The lowest π level of charges 10 and −1 at R = 0.29, by local energies

In atomic units and in the 3D continuum, one electron has h = −∇²/2 − 10/r₁ + 1/r₂, with the two centres fixed 0.29 apart. Bound its lowest energy E with angular momentum 1 about the axis.

Final and intermediate bounds are rounded outwards (lower ones down, upper ones up), with their coefficients and those of P rounded in the safe direction. Gaps come from the printed bounds.

1. One centre. Dropping 1/r₂ leaves an atom, whose lowest level here has n = 2: E ≥ −10²/8 = −12.5.

2. Separation. Put ξ = (r₁ + r₂)/0.29, η = (r₂ − r₁)/0.29, x = (1 − η)/2 and ψ = ρe^(iφ)·(ξ + c)^σ·e^(βη − pξ)P(x), with σ = 2.61/(2p) − 2. Then hψ/ψ + 2p²/0.29² = (GP/P − f)/(2r₁r₂), where y = 1/(ξ + c),
f = σ[2pc + σ + 3 − 2(p(c² − 1) + c(σ + 1))y + (σ − 1)(c² − 1)y²] and GP = x(1 − x)(4(p² − β²)P + 4βP′ − P″) + (1 − 2x)((4β − 3.19)P − 2P′).
By Barta's inequality, P > 0 and GP ≥ P·max f prove that h, at angular momentum 1, is at least −2p²/R², with R the distance between the centres. P comes from the power series, and a polynomial is nonnegative on [0, 1] if its coefficients' running sums are. Here ρ and φ are cylindrical coordinates.
At p = 0.69, σ = 2.61/1.38 − 2 ≈ −0.10870, and c = 0.7 gives f ≤ −0.419 + 0.060y − 0.061y² ≤ −0.404 for 0 < y ≤ 1/1.7.
With β = 0.7, P = 1 has GP + 0.404P = 0.014 + 0.7244x + 0.0556x², with running sums 0.014, 0.7384, 0.794.
So E ≥ −2·0.69²/0.29² = −9522/841 ≥ −11.3223.
At p = 0.671, σ = 2.61/1.342 − 2 ≈ −0.055142, and c = 0.6 gives f ≤ −0.2067 + 0.0152y − 0.0372y² ≤ −0.2051 for 0 < y ≤ 1/1.6.
With β = 0.6, P = 1 − 0.293x has GP + 0.2051P = 0.0011 + 0.2371397x − 0.226466452x² + 0.105762452x³, with running sums 0.0011, 0.2382397, 0.011773248, 0.1175357.
So E ≥ −2·0.671²/0.29² ≥ −10.7073.
At p = 0.6663, σ = 2.61/1.3326 − 2 ≈ −0.041423, and c = 0.63 gives f ≤ −0.15732 + 0.01674y − 0.02601y² ≤ −0.15462 for 0 < y ≤ 1/1.63.
With β = 0.6, P = 1 − 0.318x + 0.013x² has GP + 0.15462P = 0.00062 + 0.0046736x + 0.00228566232x² + 0.06929733356x³ − 0.00436569588x⁴, with running sums 0.00062, 0.0052936, 0.00757926232, 0.07687659588, 0.0725109.
So E ≥ −2·0.6663²/0.29² ≥ −10.5579.
At p = 0.6656, σ = 2.61/1.3312 − 2 ≈ −0.039363, and c = 0.63 gives f ≤ −0.14955 + 0.01605y − 0.02467y² ≤ −0.14693 for 0 < y ≤ 1/1.63.
With β = 0.6, P = 1 − 0.3216x + 0.0101x² − 0.0027x³ has GP + 0.14693P = 0.00013 + 0.000064752x + 0.000202302696x² + 0.011329683048x³ + 0.010923203968x⁴ + 0.000896652288x⁵, with running sums 0.00013, 0.000194752, 0.000397054696, 0.011726737744, 0.022649941712, 0.023546594.
So E ≥ −2·0.6656²/0.29² ≥ −10.5357.

3. A trial state. Take ρe^(iφ)·e^(−0.67ξ)Y with Y = 1 + 0.8η + 0.3η². The volume element is (ξ² − η²)dξ dη. So for charges Z₁ and Z₂ and a decay rate w in ξ, ⟨h⟩ = 2⟨w²(ξ² − 1) + (1 − η²)Y′²/Y² − R(Z₁ + Z₂)ξ − R(Z₁ − Z₂)η⟩/(R²⟨ξ² − η²⟩), with separate averages over ξ and η. The prefactor is harmonic, so it only changes the weights. The weight (ξ² − 1)e^(−1.34ξ) on ξ > 1 gives ⟨ξ⟩ = 22039/7839 and ⟨ξ²⟩ ≈ 9.392405. Also
Y² = 1 + 1.6η + 1.24η² + 0.48η³ + 0.09η⁴ and (1 − η²)Y′² = 0.64 + 0.96η − 0.28η² − 0.96η³ − 0.36η⁴.
The weight (1 − η²)Y² has mean 293/350 on |η| < 1, and gives ⟨η⟩ = 1264/4395, ⟨η²⟩ = 1087/4395 and ⟨(1 − η²)Y′²/Y²⟩ = 1936/4395. So
⟨h⟩ ≈ 2(0.67²·8.392405 + 0.4405006 − 2.61·2.811456 − 3.19·0.2875995)/(0.29²(9.392405 − 0.2473265)), and ⟨h⟩ ≤ −10.5252.

Result: −10.5357 ≤ E ≤ −10.5252. Relative to the trial state's total binding, 10.5252, the gaps are 18.8% (one centre), 7.6% (P of degree 0), 1.7% (P of degree 1), 0.31% (P of degree 2) and 0.100% (P of degree 3). Numerical separation gives −10.5287 (uncertified), 0.007 above the lower bound and 0.0035 below the upper. At p = 0.6656, the best functions of ξ and η would have max f ≈ −0.147199 and min GP/P ≈ −0.144567 (uncertified), where the proof has −0.14693 for both.
With the centres' own energy −10/0.29, the total lies between −45.0185 and −45.0079, at least 32.5079 below the separated limit −25/2.

Second case. One electron has h = −∇²/2 − 10/r₁ + 1/r₂, with the two centres fixed 0.59 apart.

1. One centre. As in the last case.

2. Separation. Put ξ = (r₁ + r₂)/0.59, η = (r₂ − r₁)/0.59, x = (1 − η)/2 and ψ = ρe^(iφ)·(ξ + c)^σ·e^(βη − pξ)P(x), with σ = 5.31/(2p) − 2. Then hψ/ψ + 2p²/0.59² = (GP/P − f)/(2r₁r₂), where y = 1/(ξ + c),
f = σ[2pc + σ + 3 − 2(p(c² − 1) + c(σ + 1))y + (σ − 1)(c² − 1)y²] and GP = x(1 − x)(4(p² − β²)P + 4βP′ − P″) + (1 − 2x)((4β − 6.49)P − 2P′).
At p = 1.42, σ = 5.31/2.84 − 2 ≈ −0.13028, and c = 0.8 gives f ≤ −0.669 + 0.049y − 0.053y² ≤ −0.657 for 0 < y ≤ 1/1.8.
With β = 1.5, P = 1 has GP + 0.657P = 0.167 + 0.0456x + 0.9344x², with running sums 0.167, 0.2126, 1.147.
So E ≥ −2·1.42²/0.59² ≥ −11.5852.
At p = 1.402, σ = 5.31/2.804 − 2 ≈ −0.10628, and c = 0.8 gives f ≤ −0.5459 + 0.0447y − 0.0423y² ≤ −0.5340 for 0 < y ≤ 1/1.8.
With β = 1.6, P = 1 + 0.2x has GP + 0.5340P = 0.044 − 0.028784x + 0.6580672x² + 0.4755168x³, with running sums 0.044, 0.015216, 0.6732832, 1.1488.
So E ≥ −2·1.402²/0.59² ≥ −11.2934.
At p = 1.3915, σ = 5.31/2.783 − 2 ≈ −0.091987, and c = 0.78 gives f ≤ −0.46717 + 0.03006y − 0.03933y² ≤ −0.46142 for 0 < y ≤ 1/1.78.
With β = 1.3, P = 1 − 0.4143x + 0.0161x² has GP + 0.46142P = 0.00002 + 0.000209694x + 0.0073544893x² + 0.2980803056x³ − 0.0158599329x⁴, with running sums 0.00002, 0.000229694, 0.0075841833, 0.3056644889, 0.289804556.
So E ≥ −2·1.3915²/0.59² ≥ −11.1249.
At p = 1.39, σ = 5.31/2.78 − 2 ≈ −0.089928, and c = 0.78 gives f ≤ −0.45669 + 0.02978y − 0.03838y² ≤ −0.45091 for 0 < y ≤ 1/1.78.
With β = 1.2, P = 1 − 0.62x + 0.11x² − 0.024x³ has GP + 0.45091P = 0.00091 + 0.0006358x − 0.0007079x² + 0.00487016x³ + 0.0007144x⁴ + 0.0472416x⁵, with running sums 0.00091, 0.0015458, 0.0008379, 0.00570806, 0.00642246, 0.05366406.
So E ≥ −2·1.39²/0.59² ≥ −11.1009.

3. A trial state. Take ρe^(iφ)·e^(−1.42ξ)Y with Y = 1 + 1.6η + 1.4η² + 0.7η³. The weight (ξ² − 1)e^(−2.84ξ) on ξ > 1 gives ⟨ξ⟩ = 12241/6816 and ⟨ξ²⟩ ≈ 3.529467. Also
Y² = 1 + 3.2η + 5.36η² + 5.88η³ + 4.2η⁴ + 1.96η⁵ + 0.49η⁶ and (1 − η²)Y′² = 2.56 + 8.96η + 12η² + 2.8η³ − 10.15η⁴ − 11.76η⁵ − 4.41η⁶.
The weight (1 − η²)Y² has mean 3683/2250 on |η| < 1, and gives ⟨η⟩ = 64/127, ⟨η²⟩ ≈ 0.3560727 and ⟨(1 − η²)Y′²/Y²⟩ = 5820/3683. So
⟨h⟩ ≈ 2(1.42²·2.529467 + 1.580234 − 5.31·1.795921 − 6.49·0.5039370)/(0.59²(3.529467 − 0.3560727)), and ⟨h⟩ ≤ −11.0916.

Result: −11.1009 ≤ E ≤ −11.0916. Relative to the trial state's total binding, 11.0916, the gaps are 12.7% (one centre), 4.5% (P of degree 0), 1.8% (P of degree 1), 0.30% (P of degree 2) and 0.084% (P of degree 3). Numerical separation gives −11.0961 (uncertified). At p = 1.39, the best functions of ξ and η would have max f ≈ −0.451150 and min GP/P ≈ −0.448535 (uncertified), where the proof has −0.45091 for both.
With the centres' own energy −10/0.59, the total lies between −28.0501 and −28.0407, at least 15.5407 below the separated limit −25/2.